BeB⁸⁺ at a bond length of 0.25: a moment bootstrap for the energy, and which identities to add

An electron moves around two fixed nuclei on the z axis: A, of charge 5, at z = −0.125, and B, of charge 4, at z = 0.125. The boron nucleus is A, not B. The electron's distances are a from A and b from B. E is the ground-state energy. In atomic units, without the constant Coulomb energy between A and B,
  H = −∇²/2 + V, with V = −5/a − 4/b.
A large variational calculation gives E ≈ −28.4036 (computed), and the continuum starts at 0. The task is to prove a lower bound without a basis set.

Use the prolate spheroidal coordinates λ = 4(a + b) and μ = 4(a − b), and let p = λ² − μ², so that λ ≥ 1, −1 ≤ μ ≤ 1 and V = 8μ/p − 72λ/p. The lowest state is unique and has no nodes, so it is a function of λ and μ. With Δ = ∇²,
  |∇λ|² = 64(λ² − 1)/p, |∇μ|² = 64(1 − μ²)/p, ∇λ·∇μ = 0, Δλ = 128λ/p, Δμ = −128μ/p.

Let ψ be the lowest state, ⟨X⟩ the mean of X with weight |ψ|², and g = ∇ ln ψ. For any function f, ⟨f(H − E)⟩ = 0, which after integrating by parts reads
  ⟨f|g|²/2 + f(V − E) − Δf/4⟩ = 0.
For any vector field Y, integrating by parts gives
  ⟨Y·g + div Y/2⟩ = 0,
where div(h∇v) = ∇h·∇v + hΔv. Here Y and ∇f must stay bounded near the charges, have no jumps, and grow at most like a power, so that no boundary term is left. The bootstrap keeps a few of these identities, forgets that they come from a wave function, and allows any probability distribution of the configuration and of g that satisfies them. The bound is the lowest energy of any allowed distribution. An identity that this distribution already satisfies can't improve it alone. One that it violates may not either, if other distributions tie with it. To prove a bound, add the identities with multipliers, so that f and Y become sums. Completing the square in g gives
  ⟨f(V − E) − Δf/4 + div Y/2 − |Y|²/(2f)⟩ ≤ 0, provided that f ≥ 0.
So if the function in these brackets is nowhere negative with E₀ in place of E, then (E − E₀)⟨f⟩ ≥ 0, and E ≥ E₀. “Proved” means that this was verified rigorously for all configurations by Bernstein subdivision. Proved bounds are rounded down, and the gaps and their percentages come from the bounds and E as printed. Limits are for ε → 0⁺, and a vanishing probability can still add to a mean that is large there. The distributions are rounded, so they meet even the kept identities only to within about 3% of their terms.

Each round scans a list of 28 simple identities for single additions, taking each f with its matching Y. It also looks for groups, by adding all the identities up to some degree and, if they gain, dropping the least useful in turn. It sets aside additions that gain too little, are numerically doubtful, or would bring more than 6 new identities or 17 in all. Of the rest it keeps the one with the largest estimate of ln(old gap/new gap)/(n + 1), even if another has a better bound. Here n is the number of identities added, and the gap is to the computed E. Any other additions shown are picked afterwards, and only if their bounds are worse and don't nearly tie. The tests on the distributions also come afterwards, and play no part in the choice.

Start with (1) and (2):
  (1) f = 1: ⟨|g|²⟩/2 + 8⟨μ/p⟩ − 72⟨λ/p⟩ − E = 0.
  (2) Y = ∇λ: ⟨∇λ·g⟩ + 64⟨λ/p⟩ = 0.
With f = 1 and Y = 1.25∇λ, E ≥ −50 is proved, which leaves a gap of 22 to the computed E.
The allowed distribution with the lowest energy is about this one (computed), which no wave function has:
  probability 1 at λ = 1/ε + 1, μ = 0 (far away, in the midplane), with g = −1.25∇λ
  probability 2.5ε at λ = 1, μ = ε − 1 (at A), with g = −1.25∇λ

Round 1. Some of the candidate identities, tested on this distribution with E = −50:
  (3) Y = λ∇μ: ⟨λ∇μ·g⟩ − 64⟨λμ/p⟩ = 0.
    Here the left side is 0 + 80.0 ≈ 80.0.
  (4) f = λ: ⟨λ|g|²⟩/2 − 32⟨λ/p⟩ − 72⟨λ²/p⟩ + 8⟨λμ/p⟩ − E⟨λ⟩ = 0.
    Here the left side tends to +∞.
  (5) Y = λ∇λ: ⟨λ∇λ·g⟩ + 96⟨λ²/p⟩ − 32⟨1/p⟩ = 0.
    Here the left side tends to −∞.
  (6) Y = μ∇μ: ⟨μ∇μ·g⟩ + 32⟨1/p⟩ − 96⟨μ²/p⟩ = 0.
    Here the left side is 0 + 40 − 120 ≈ −80.
Adding identities to those kept so far would give (computed):
  (3): E ≥ −43.0
  (4) and (5): E ≥ −47.3
  (6): E ≥ −31.0
Keep (6). With f = 1 and Y = 0.92∇λ − 0.4μ∇μ, E ≥ −31.1 is proved, which leaves a gap of 2.7.
The allowed distribution with the lowest energy is about this one (computed), which no wave function has:
  probability 1 at λ = 1.68, μ = −0.63 (0.13 from A), with g = −0.92∇λ − 0.25∇μ

Round 2. Some of the candidate identities, tested on this distribution with E = −31.1:
  (7) Y = ∇μ: ⟨∇μ·g⟩ − 64⟨μ/p⟩ = 0.
    Here the left side is −4.0 + 16.6 ≈ 12.6.
  (4) as above.
    Here the left side is 35.0 − 22.2 − 83.8 − 3.5 + 52.2 ≈ −22.3.
  (5) as above.
    Here the left side is −74 + 112 − 13 ≈ 25.
Adding identities to those kept so far would give (computed):
  (7): E ≥ −29.31
  (4) and (5): E ≥ −30.92
Keep (7). With f = 1 and Y = 0.88∇λ + (0.15 − 0.31μ)∇μ, E ≥ −29.33 is proved, which leaves a gap of 0.93.
The allowed distribution with the lowest energy is about this one (computed), which no wave function has:
  probability 0.83 at λ = 1.72, μ = −0.49 (0.15 from A), with g = −0.88∇λ − 0.302∇μ
  probability 0.17 at λ = 1.72, μ = 0.97 (0.094 from B), with g = −0.88∇λ + 0.15∇μ

Round 3. Some of the candidate identities, tested on this distribution with E = −29.33:
  (4) as above.
    Here the left side is 33.7 − 21.4 − 83.0 − 0.9 + 50.4 ≈ −21.2.
  (5) as above.
    Here the left side is −74 + 111 − 12 ≈ 25.
  (8) f = λ²: ⟨λ²|g|²⟩/2 + 32⟨1/p⟩ − 96⟨λ²/p⟩ − 72⟨λ³/p⟩ + 8⟨λ²μ/p⟩ − E⟨λ²⟩ = 0.
    Here the left side is 58 + 12 − 111 − 143 − 2 + 87 ≈ −99.
  (3) as above.
    Here the left side is −7.63 + 7.47 ≈ −0.16.
  (9) f = μ: ⟨μ|g|²⟩/2 + 32⟨μ/p⟩ − 72⟨λμ/p⟩ + 8⟨μ²/p⟩ − E⟨μ⟩ = 0.
    Here the left side is −3.62 − 2.17 + 8.41 + 1.22 − 7.09 ≈ −3.25.
  (10) Y = μ∇λ: ⟨μ∇λ·g⟩ + 64⟨λμ/p⟩ = 0.
    Here the left side is 7.49 − 7.47 ≈ 0.02.
  (11) Y = μ²∇μ: ⟨μ²∇μ·g⟩ + 64⟨μ/p⟩ − 128⟨μ³/p⟩ = 0.
    Here the left side is −1.03 − 4.34 − 5.25 ≈ −10.62.
Adding identities to those kept so far would give (computed):
  (4) and (5): E ≥ −29.18
  (3): no gain (meaning under about 1% of what is left to gain)
  (9) and (10): E ≥ −29.19
  (5), (8) and (11): E ≥ −28.61
Keep (5), (8) and (11). Leaving one of them out would give, for example (computed):
  (5) and (8) alone: E ≥ −28.75
  (8) and (11) alone: E ≥ −29.16
With f = 1 + 0.007λ² and Y = (0.8102 + 0.053λ)∇λ + (0.148 − 0.302μ − 0.02μ²)∇μ, E ≥ −28.62 is proved, which leaves a gap of 0.22.
The allowed distribution with the lowest energy is about this one (computed), which no wave function has:
  probability 0.37 at λ = 1.48, μ = −0.59 (0.11 from A), with g = −0.875∇λ − 0.314∇μ
  probability 0.32 at λ = 3.44, μ = −0.92 (0.32 from A), with g = −0.917∇λ − 0.378∇μ
  probability 0.31 at λ = 1.43, μ = 0.59 (0.11 from B), with g = −0.873∇λ + 0.037∇μ

Round 4. Some of the candidate identities, tested on this distribution with E = −28.62:
  (12) Y = μ²∇λ: ⟨μ²∇λ·g⟩ + 64⟨λμ²/p⟩ = 0.
    Here the left side is −24.0 + 17.9 ≈ −6.1.
  (4) as above.
    Here the left side is 45.2 − 21.1 − 83.4 − 0.9 + 59.9 ≈ −0.3.
  (13) Y = λμ∇λ: ⟨λμ∇λ·g⟩ + 96⟨λ²μ/p⟩ − 32⟨μ/p⟩ = 0.
    Here the left side is 61.3 − 34.2 + 1.2 ≈ 28.3.
  (14) f = μ²: ⟨μ²|g|²⟩/2 − 32⟨1/p⟩ + 96⟨μ²/p⟩ − 72⟨λμ²/p⟩ + 8⟨μ³/p⟩ − E⟨μ²⟩ = 0.
    Here the left side is 11.0 − 13.2 + 15.2 − 20.1 − 0.2 + 14.5 ≈ 7.2.
Adding identities to those kept so far would give (computed):
  (4): E ≥ −28.586
  (13): E ≥ −28.595
  (12) and (14): E ≥ −28.508
Keep (12) and (14). Leaving one of them out would give, for example (computed):
  (12) alone: E ≥ −28.590
  (14) alone: E ≥ −28.577
With f = 1 + 0.007λ² + 0.057μ² and Y = (0.8084 + 0.054λ + 0.045μ²)∇λ + (0.1476 − 0.2502μ − 0.014μ²)∇μ, E ≥ −28.512 is proved, which leaves a gap of 0.11.

Round 5. Some of the candidate identities:
  (15) f = λ³: ⟨λ³|g|²⟩/2 + 96⟨λ/p⟩ − 192⟨λ³/p⟩ − 72⟨λ⁴/p⟩ + 8⟨λ³μ/p⟩ − E⟨λ³⟩ = 0.
  (16) Y = λ³∇λ: ⟨λ³∇λ·g⟩ + 160⟨λ⁴/p⟩ − 96⟨λ²/p⟩ = 0.
  (17) Y = λ²∇λ: ⟨λ²∇λ·g⟩ + 128⟨λ³/p⟩ − 64⟨λ/p⟩ = 0.
  (18) Y = λμ∇μ: ⟨λμ∇μ·g⟩ + 32⟨λ/p⟩ − 96⟨λμ²/p⟩ = 0.
  (19) f = λμ: ⟨λμ|g|²⟩/2 + 8⟨λμ²/p⟩ − 72⟨λ²μ/p⟩ − E⟨λμ⟩ = 0.
Adding identities to those kept so far would give (computed):
  (4), (15), (16) and (17): E ≥ −28.472
  (9) and (10): E ≥ −28.502
  (18): no gain
  (13) and (19): E ≥ −28.503
  (4): E ≥ −28.503
Keep (4), (15), (16) and (17). Leaving one of them out would give, for example (computed):
  (4), (15) and (16) alone: E ≥ −28.503
  (4), (15) and (17) alone: E ≥ −28.499
With f = 1 + 0.25λ − 0.112λ² + 0.059μ² + 0.01591λ³ and Y = (0.90347 + 0.183λ − 0.09λ² + 0.052μ² + 0.015λ³)∇λ + (0.1706 − 0.2937μ − 0.017μ²)∇μ, E ≥ −28.475 is proved, which leaves a gap of 0.071.
One more round was tried, but did not end in a better proved bound.

With 13 identities, the gap is 0.33% of the first one, and 0.25% of the binding energy.